The order of the levels of the attractive Hellmann potential

In the continuum in three dimensions, H = −½∇² + V(r) in atomic units, with V(r) = −(1 + 10e^(−0.2r))/r. A level's label starts with its number of radial nodes plus ℓ + 1. In what order do the lowest levels come, and how short a proof does each step have?

Bounds are rounded outwards (lower ones down, upper ones up), and each staircase's heights away from the curve that it bounds, sometimes with an extra margin. Gaps between levels come from the printed numbers.

At a fixed energy ε, w = √r times the radial function obeys w″ = Qw in the variable ln r, with Q = (ℓ + ½)² + 2r²(V − ε). By Sturm's theorem its zeros count the sector's levels below ε, and raising Q can only remove zeros. So a staircase above Q can prove that one level is below ε, and a staircase below Q that the next is above. The table lists consecutive levels from a validated integration, with the running number of states, not counting spin. It then gives the gap to the next level, between the middles of their intervals and relative to the lower one's binding energy, a separating ε, and the fewest steps found for the two staircases, with at most 60 each and round radii.

level | E between | states | gap | ε | steps
1s | −58.53 and −58.52 | 1 | 77% | −27 | 5 + 4
2s | −13.2298 and −13.2297 | 2 | 0.13% | – | none found
2p | −13.2129 and −13.2128 | 5 | 63% | −9 | 6 + 6
3s | −4.9479 and −4.9478 | 6 | 0.31% | – | none found
3p | −4.9324 and −4.9323 | 9 | 0.63% | – | none found
3d | −4.9013 and −4.9012 | 14 | 56% | −4 | 8 + 7
4s | −2.1605 and −2.1604 | 15 | 0.63% | – | none found
4p | −2.1469 and −2.1468 | 18 | 1.3% | – | none found
4d | −2.1194 and −2.1193 | 23 | – | – | –

On a step of height ±k², let a be k times its length in ln r. Then y = w′/w becomes k(y + k tanh a)/(k + y tanh a) for +k², and k(y − k tan a)/(k + y tan a) for −k². A finite first step starts w at y = k, and the last step adds a zero if it's entered with y < −k. A wall is an infinitely high step, which starts w at zero or ends the count. Each row gives the radius where a step ends, its height (proved in interval arithmetic), a, the new y and the zeros so far. The proof itself uses unrounded a and y.

For 1s < −27, Q = 0.25 − 2r + 54r² − 20r e^(−0.2r), and a staircase above Q must give at least one zero:
r | height | a | y | zeros
0.034 | 0.26 | – | 0.5099 | 0
0.078 | −0.43 | 0.5445 | 0.07670 | 0
0.3 | −1.11 | 1.419 | −4.619 | 0
0.59 | 7.39 | 1.839 | 3.307 | 1
∞ | wall | – | – | 1

For 2s > −27, Q = 0.25 − 2r + 54r² − 20r e^(−0.2r), and a staircase below Q must give at most one zero:
r | height | a | y | zeros
0.0093 | 0.05 | – | 0.2236 | 0
0.036 | −0.47 | 0.9279 | −0.4818 | 0
0.46 | −1.84 | 3.456 | −1.043 | 1
∞ | 2.36 | – | k ≈ 1.536 | 1

For 2p < −9, Q = 2.25 − 2r + 18r² − 20r e^(−0.2r), and a staircase above Q must give at least one zero:
r | height | a | y | zeros
0.115 | 2.26 | – | 1.503 | 0
0.2 | 0.02 | 0.07826 | 0.8274 | 0
0.295 | −1.27 | 0.4380 | 0.2230 | 0
0.72 | −2.32 | 1.359 | −4.083 | 0
1.3 | 10.03 | 1.871 | 4.629 | 1
∞ | wall | – | – | 1

For 3s > −9, Q = 0.25 − 2r + 18r² − 20r e^(−0.2r), and a staircase below Q must give at most two zeros:
r | height | a | y | zeros
0.0086 | 0.06 | – | 0.2449 | 0
0.0285 | −0.36 | 0.7189 | −0.2064 | 0
0.066 | −1.11 | 0.8847 | −1.963 | 0
0.24 | −3.77 | 2.507 | −0.3051 | 1
1.1 | −5.3 | 3.505 | −1.243 | 2
∞ | 2.17 | – | k ≈ 1.473 | 2

For 3d < −4, Q = 6.25 − 2r + 8r² − 20r e^(−0.2r), and a staircase above Q must give at least one zero:
r | height | a | y | zeros
0.26 | 6.26 | – | 2.502 | 0
0.4 | 1.34 | 0.4987 | 1.520 | 0
0.53 | −0.65 | 0.2269 | 0.9296 | 0
0.67 | −2.09 | 0.3389 | 0.3425 | 0
1.25 | −3.21 | 1.117 | −2.395 | 0
1.65 | 1.01 | 0.2790 | −6.028 | 0
2.65 | 25.94 | 2.413 | 6.167 | 1
∞ | wall | – | – | 1

For 4s > −4, Q = 0.25 − 2r + 8r² − 20r e^(−0.2r), and a staircase below Q must give at most three zeros:
r | height | a | y | zeros
0.0066 | 0.1 | – | 0.3162 | 0
0.025 | −0.3 | 0.7295 | −0.1144 | 0
0.062 | −1.1 | 0.9526 | −1.877 | 0
0.26 | −4.7 | 3.108 | −1.752 | 1
1.65 | −10.2 | 5.902 | −0.3859 | 3
2.2 | −5 | 0.6433 | −2.369 | 3
∞ | 6.2 | – | k ≈ 2.490 | 3